Spin conditions in density-matrix bounds: FeB, (11e, 8o)

The bond length is set to 1.69 Å. H is the Coulomb Hamiltonian of 11 electrons in the 8 natural orbitals of a CASSCF/cc-pVDZ solution, averaged equally over ⁴A₂ and ²A₂, with 10 inner orbitals (6 a₁, 2 b₁, 2 b₂) kept full. This finite model is defined by its integrals in double precision, and its lower bounds say nothing about the continuum.

Orbitals (C2v labels; main atomic weights):
1 (a₁): B 2sσ
2 (b₁), 3 (b₂): Fe 3dπ
4 (a₁): σ; B 2p 47%, Fe 3d 45%
5 (a₁): σ on Fe; Fe 4s 67%, Fe 3d 18%
6 (a₁), 7 (a₂): Fe 3dδ
8 (a₁): σ*; B 2p 44%, Fe 3d 32%

The determinant Φ with occupations |22221110⟩ and unpaired spins up lies at −1286.7868 hartree. E is H's lowest quartet eigenvalue, in millihartree (mEh) from there, and −E will be called the correlation energy. How much does each way of imposing the spin tighten the lower bound, and can the bounds order the quartet and the doublet of this H?

Energy bounds are rounded outwards (lower ones down, upper ones up). The gaps and percentages that follow come from the printed numbers.

⟨H⟩ is linear in the one- and two-electron density matrices (the moments), so its minimum under conditions that every state obeys is a lower bound, here certified in interval arithmetic. The minimizing moments are called the optimum. With annihilators a, occupations n = a†a and their total N, ⟨B†B⟩ ≥ 0 for any linear combination B of monomials aa (D), a†a† (Q) or a†a (G). For aaa (T1) or a†aa (T2), the three-electron terms cancel in ⟨B†B + BB†⟩ ≥ 0. T2′ is ⟨B†B + CC†⟩ ≥ 0, where C is of type a†aa and B adds single annihilators to it.

Full CI (135 ⁴A₂ functions) gives a state Ψ with the leading weights |22221110⟩ 0.671, |22211111⟩ 0.148, |22201112⟩ 0.078, |22212110⟩ 0.055, |21121220⟩ 0.021, |22202111⟩ 0.016 and occupations 1.997, 1.972, 1.972, 1.597, 1.072, 1.028, 1.028, 0.334. Ψ proves E ≤ −98.605 and is numerically exact, so a lower bound's gap to that is its own slack. The lowest doublet (²A₂, led by |22221110⟩ 0.563, |22212110⟩ 0.130) is at most −70.973 and the lowest sextet (⁶A₂, led by |22211111⟩ 0.967, |21111221⟩ 0.028) is at most −40.5.

With only ⟨X(N − 11)⟩ = 0, for X = 1 or a†a, every spin is admitted. ⟨X(S_z − 3/2)⟩ = 0 admits every S ≥ 3/2. ⟨S²⟩ = 15/4 on spin-averaged moments admits mixtures, such as 5/8 doublet and 3/8 sextet (5/8×3/4 + 3/8×35/4 = 15/4). Those trial states give 5/8×(−70.973) + 3/8×(−40.5) ≈ −59.5, which is above E, so this mixture does no harm. One can also fix ⟨S²⟩ together with any S_z of the quartet. In the top component, S_z = 3/2, which is Ψ's and has 7 ↑ and 4 ↓ electrons, ⟨S₋S₊⟩ = 15/4 − 3/2×5/2 = 0, so ⟨XS₊⟩ = 0 as well.

Lower bounds on E, with gaps over the correlation energy:
imposed | moments | DQG | DQG+T1 | DQG+T1+T2′ | seconds | ⟨S²⟩ at DQG
no spin | 370 | −115.48 (17%) | −111.28 (13%) | −99.949 (1.4%) | 0.1/0.2/1.6 | 3.62
S², averaged | 370 | −115.35 (17%) | −111.07 (13%) | −99.912 (1.3%) | 0.1/0.2/1.4 | 3.75
S_z = 3/2 alone | 912 | −100.91 (2.3%) | −99.264 (0.67%) | −98.641 (0.037%) | 0.6/1.0/8.0 | 3.82
S², S_z = 1/2 | 912 | −113.79 (15%) | −109.35 (11%) | −99.485 (0.89%) | 0.5/0.8/7.1 | 3.75
S², S_z = 3/2, S₊ | 912 | −100.65 (2.1%) | −99.156 (0.56%) | −98.624 (0.019%) | 0.6/1.0/8.0 | 3.75

The top component closes 88% of the averaged DQG gap. In a true quartet, the projection theorem gives that component's n↑, n↓ = n/2 ± 2/5 ⟨s·S⟩ for an orbital with occupation n and spin s. At the DQG optima (uncertified):
orbital | n↑, n↓ in Ψ | top component | averaged n | averaged ⟨s·S⟩ | implied n↑, n↓
1 | 0.999, 0.998 | 0.999, 0.998 | 1.995 | 0.002 | 0.998, 0.997
2 | 1.000, 0.972 | 0.998, 0.946 | 1.724 | 0.340 | 0.998, 0.726
3 | 1.000, 0.972 | 0.998, 0.946 | 1.724 | 0.340 | 0.998, 0.726
4 | 0.842, 0.756 | 0.843, 0.759 | 1.682 | 0.049 | 0.861, 0.821
5 | 0.959, 0.113 | 0.959, 0.121 | 1.241 | 0.805 | 0.943, 0.299
6 | 0.989, 0.039 | 0.981, 0.060 | 1.152 | 1.076 | 1.006, 0.146
7 | 0.989, 0.039 | 0.981, 0.060 | 1.152 | 1.076 | 1.006, 0.146
8 | 0.224, 0.110 | 0.240, 0.110 | 0.330 | 0.061 | 0.189, 0.141
No quartet has n₆↑ = 1.006 or n₇↑ = 1.006.

With S_z = 3/2 alone, the DQG optimum breaks ⟨XS₊⟩ = 0 for X = a†₆↓a₆↑.
term of XS₊ | Ψ | that optimum
a†₁↑a†₆↓a₆↑a₁↓ | 0.000 | 0.000
a†₂↑a†₆↓a₆↑a₂↓ | 0.000 | 0.002
a†₃↑a†₆↓a₆↑a₃↓ | 0.000 | 0.002
a†₄↑a†₆↓a₆↑a₄↓ | −0.026 | −0.026
a†₅↑a†₆↓a₆↑a₅↓ | 0.021 | 0.022
n₆↓ − n₆↑n₆↓ | 0.011 | 0.022
a†₆↓a†₇↑a₇↓a₆↑ | 0.011 | 0.006
a†₆↓a†₈↑a₈↓a₆↑ | −0.017 | −0.015
sum | 0.000 | 0.013

Even in the top component, the DQG optimum violates T1, for example on orbitals 2, 3 [Fe 3dπ] and 6, 7 [Fe 3dδ]. Take B₁ = a₇↑a₃↓a₂↓ and B₂ = a₇↓a₇↑a₆↓ (braces are anticommutators).
rounded mean of | Ψ | DQG
{B₁†, B₁} = n₂↓n₃↓n₇↑ + (1−n₂↓)(1−n₃↓)(1−n₇↑) = 1 − n₂↓ − n₃↓ − n₇↑ + n₂↓n₃↓ + n₂↓n₇↑ + n₃↓n₇↑ | 0.960 | 0.940
{B₂†, B₂} = n₆↓n₇↑n₇↓ + (1−n₆↓)(1−n₇↑)(1−n₇↓) | 0.028 | 0.028
{B₁†, B₂} = −[n₇↑ + (1−n₇↑)]a†₂↓a†₃↓a₇↓a₆↓ = −a†₂↓a†₃↓a₇↓a₆↓ | −0.160 | −0.203
In the last column the cross term's size exceeds the Cauchy–Schwarz limit √(0.940×0.028) = 0.162. For B = B₁ + 4B₂, ⟨B†B + BB†⟩ = 0.940 + 16×0.028 − 8×0.203 = −0.236, against 0.128 in Ψ. Alone, this 2×2 block gives E ≥ −100.419, closing 11% of the gap.

There too, the DQG optimum violates T2, for example on orbitals 4 [σ], 6 [Fe 3dδ] and 8 [σ*]. Take B₁ = a†₆↓a₄↓a₄↑ and B₂ = a†₆↓a₈↑a₄↓.
rounded mean of | Ψ | DQG
{B₁†, B₁} = n₄↑n₄↓(1−n₆↓) + (1−n₄↑)(1−n₄↓)n₆↓ = n₆↓ + n₄↑n₄↓ − n₄↑n₆↓ − n₄↓n₆↓ | 0.676 | 0.672
{B₂†, B₂} = n₄↓(1−n₆↓)n₈↑ + (1−n₄↓)n₆↓(1−n₈↑) | 0.065 | 0.053
{B₁†, B₂} = −[n₄↓(1−n₆↓) − (1−n₄↓)n₆↓]a†₄↑a₈↑ = −(n₄↓ − n₆↓)a†₄↑a₈↑ | 0.199 | 0.205
In the last column the cross term's size exceeds the Cauchy–Schwarz limit √(0.672×0.053) = 0.189. For B = B₁ − 3B₂, ⟨B†B + BB†⟩ = 0.672 + 9×0.053 − 6×0.205 = −0.081, against 0.067 in Ψ. Alone, this 2×2 block gains next to nothing.

With averaged moments, the DQG optimum violates T1, for example on orbitals 4 [σ], 5 [σ on Fe] and 8 [σ*]. Take B₁ = a₈↑a₅↓a₄↑ and B₂ = a₈↑a₅↓a₅↑.
rounded mean of | averaged Ψ | DQG
{B₁†, B₁} = n₄↑n₅↓n₈↑ + (1−n₄↑)(1−n₅↓)(1−n₈↑) = 1 − n₄↑ − n₅↓ − n₈↑ + n₄↑n₅↓ + n₄↑n₈↑ + n₅↓n₈↑ | 0.080 | 0.032
{B₂†, B₂} = n₅↑n₅↓n₈↑ + (1−n₅↑)(1−n₅↓)(1−n₈↑) | 0.009 | 0.002
{B₁†, B₂} = [n₅↓n₈↑ − (1−n₅↓)(1−n₈↑)]a†₄↑a₅↑ = −(1 − n₅↓ − n₈↑)a†₄↑a₅↑ | −0.020 | −0.033
In the last column the cross term's size exceeds the Cauchy–Schwarz limit √(0.032×0.002) = 0.008. For B = B₁ + B₂, ⟨B†B + BB†⟩ = 0.032 + 0.002 − 2×0.033 = −0.032, against 0.049 in the averaged Ψ.

The doublet is bounded with averaged moments and ⟨S²⟩ = 3/4. With the top component's bounds and the two trial energies, that encloses its height above the quartet.
conditions | doublet ≥ | at least | at most
DQG | −92.9 | −92.9 − (−98.605) = 5.705 | −70.973 − (−100.65) = 29.677
DQG+T1 | −90.33 | −90.33 − (−98.605) = 8.275 | −70.973 − (−99.156) = 28.183
DQG+T1+T2′ | −72.405 | −72.405 − (−98.605) = 26.200 | −70.973 − (−98.624) = 27.651
DQG proves that the quartet is the lower of the two in these orbitals, and the last rung pins the splitting to a width of 1.451, or 5.3% of the trial energies' difference.